Ten impenetrable particles of unequal masses

Point particles of masses 3, 3, 1, 1, 1, 1, 3, 1, 3 and 3 keep that order in a hard box of length 1. H = −Σ(1/mᵢ)∂ᵢ², and ψ vanishes at every contact, so this is a billiard in a 10-simplex. Bound its ground energy E, in units of π².

Bounds are rounded outwards (lower ones down, upper ones up). Percentages come from the printed bounds.

Equal masses m are free fermions with E = 385/m, and adding mass lowers E, so 385/3 ≤ E ≤ 385.

Let s₀, …, s₁₀ be the gaps. Their product φ is positive, and its local energy Hφ/φ, whose minimum is a lower bound (Barta), is 2/(3s₀s₁) + 2/(3s₁s₂) + 2/(s₂s₃) + 2/(s₃s₄) + 2/(s₄s₅) + 2/(s₅s₆) + 2/(3s₆s₇) + 2/(s₇s₈) + 2/(3s₈s₉) + 2/(3s₉s₁₀). Apply AM–GM with the weights (6, 3, 7, 6, 6, 7, 3, 8, 3, 6)/55. The resulting monomial is least at s = (6, 9, 10, 13, 12, 13, 10, 11, 11, 9, 6)/110, so π²E ≥ 8×55³/(6²⁴·7¹⁴·8⁸·9²⁷·10²⁰·11²²·12¹²·13²⁶·18¹²)^(1/55), or E ≥ 144.3.

Dropping the kinetic energy of every (k + 1)-th particle turns it into a wall that may stand anywhere. A block between walls costs e/length², and by Hölder the blocks together cost at least (Σ∛e)³. Unequal blocks are triangles and tetrahedra, certified by finite elements. Their e and all cube roots are rounded down.

k | frozen particles | blocks' masses and e | cost
1 | 1, 3, 5, 7, 9 | (3) 1/3; (1) 1; (1) 1; (1) 1; (3) 1/3 | (0.693 + 1 + 1 + 1 + 0.693)³ ≥ 84.37
1 | 2, 4, 6, 8, 10 | (3) 1/3; (1) 1; (1) 1; (3) 1/3; (3) 1/3 | (0.693 + 1 + 1 + 0.693 + 0.693)³ ≥ 67.86
2 | 1, 4, 7, 10 | (3, 1) 3.111; (1, 1) 5; (1, 3) 3.111 | (1.459 + 1.709 + 1.459)³ ≥ 99.06
2 | 2, 5, 8 | (3) 1/3; (1, 1) 5; (1, 3) 3.111; (3, 3) 5/3 | (0.693 + 1.709 + 1.459 + 1.185)³ ≥ 128.4
2 | 3, 6, 9 | (3, 3) 5/3; (1, 1) 5; (3, 1) 3.111; (3) 1/3 | (1.185 + 1.709 + 1.459 + 0.693)³ ≥ 128.4
3 | 1, 5, 9 | (3, 1, 1) 10.12; (1, 3, 1) 10.83; (3) 1/3 | (2.163 + 2.212 + 0.693)³ ≥ 130.1
3 | 2, 6, 10 | (3) 1/3; (1, 1, 1) 14; (3, 1, 3) 7.028 | (0.693 + 2.410 + 1.915)³ ≥ 126.3
3 | 3, 7 | (3, 3) 5/3; (1, 1, 1) 14; (1, 3, 3) 7.330 | (1.185 + 2.410 + 1.942)³ ≥ 169.7
3 | 4, 8 | (3, 3, 1) 7.330; (1, 1, 3) 10.12; (3, 3) 5/3 | (1.942 + 2.163 + 1.185)³ ≥ 148.0

Each particle moves in k of its k + 1 rows, so E ≥ 84.37 + 67.86 ≥ 152.2, E ≥ (99.06 + 128.4 + 128.4)/2 ≥ 177.9 and E ≥ (130.1 + 126.3 + 169.7 + 148.0)/3 ≥ 191.3. From above, try Πsᵃ, with a power a for each gap.

gap | adjacent Σ1/m | a | Σ(1/m)/(2a − 1) | mean s
s₀ | 1/3 | 1 | 1/3 | 3/42.5 = 0.071
s₁ | 1/3 + 1/3 = 2/3 | 5/4 | 4/9 | 3.5/42.5 = 0.082
s₂ | 1/3 + 1 = 4/3 | 3/2 | 2/3 | 4/42.5 = 0.094
s₃ | 1 + 1 = 2 | 7/4 | 4/5 | 4.5/42.5 = 0.106
s₄ | 1 + 1 = 2 | 7/4 | 4/5 | 4.5/42.5 = 0.106
s₅ | 1 + 1 = 2 | 7/4 | 4/5 | 4.5/42.5 = 0.106
s₆ | 1 + 1/3 = 4/3 | 3/2 | 2/3 | 4/42.5 = 0.094
s₇ | 1/3 + 1 = 4/3 | 3/2 | 2/3 | 4/42.5 = 0.094
s₈ | 1 + 1/3 = 4/3 | 3/2 | 2/3 | 4/42.5 = 0.094
s₉ | 1/3 + 1/3 = 2/3 | 5/4 | 4/9 | 3.5/42.5 = 0.082
s₁₀ | 1/3 | 1 | 1/3 | 3/42.5 = 0.071

With Σ(2a + 1) = 42.5 and the fourth column's sum, Dirichlet's integral gives π²E ≤ 41.5×40.5×(298/45)/4. A polynomial factor improves on it:

degree | terms | E ≤ | excess over 191.3 | time
0 | 1 | 282.0 | 47% | 9 ms
1 | 11 | 277.7 | 45% | 10 ms
2 | 66 | 258.6 | 35% | 20 ms
3 | 286 | 251.4 | 31% | 0.2 s

So 191.3 ≤ E ≤ 251.4, where the lower bound is that of k = 3. The last trial state has the mean gaps (0.063, 0.077, 0.097, 0.111, 0.112, 0.112, 0.097, 0.096, 0.095, 0.077, 0.063).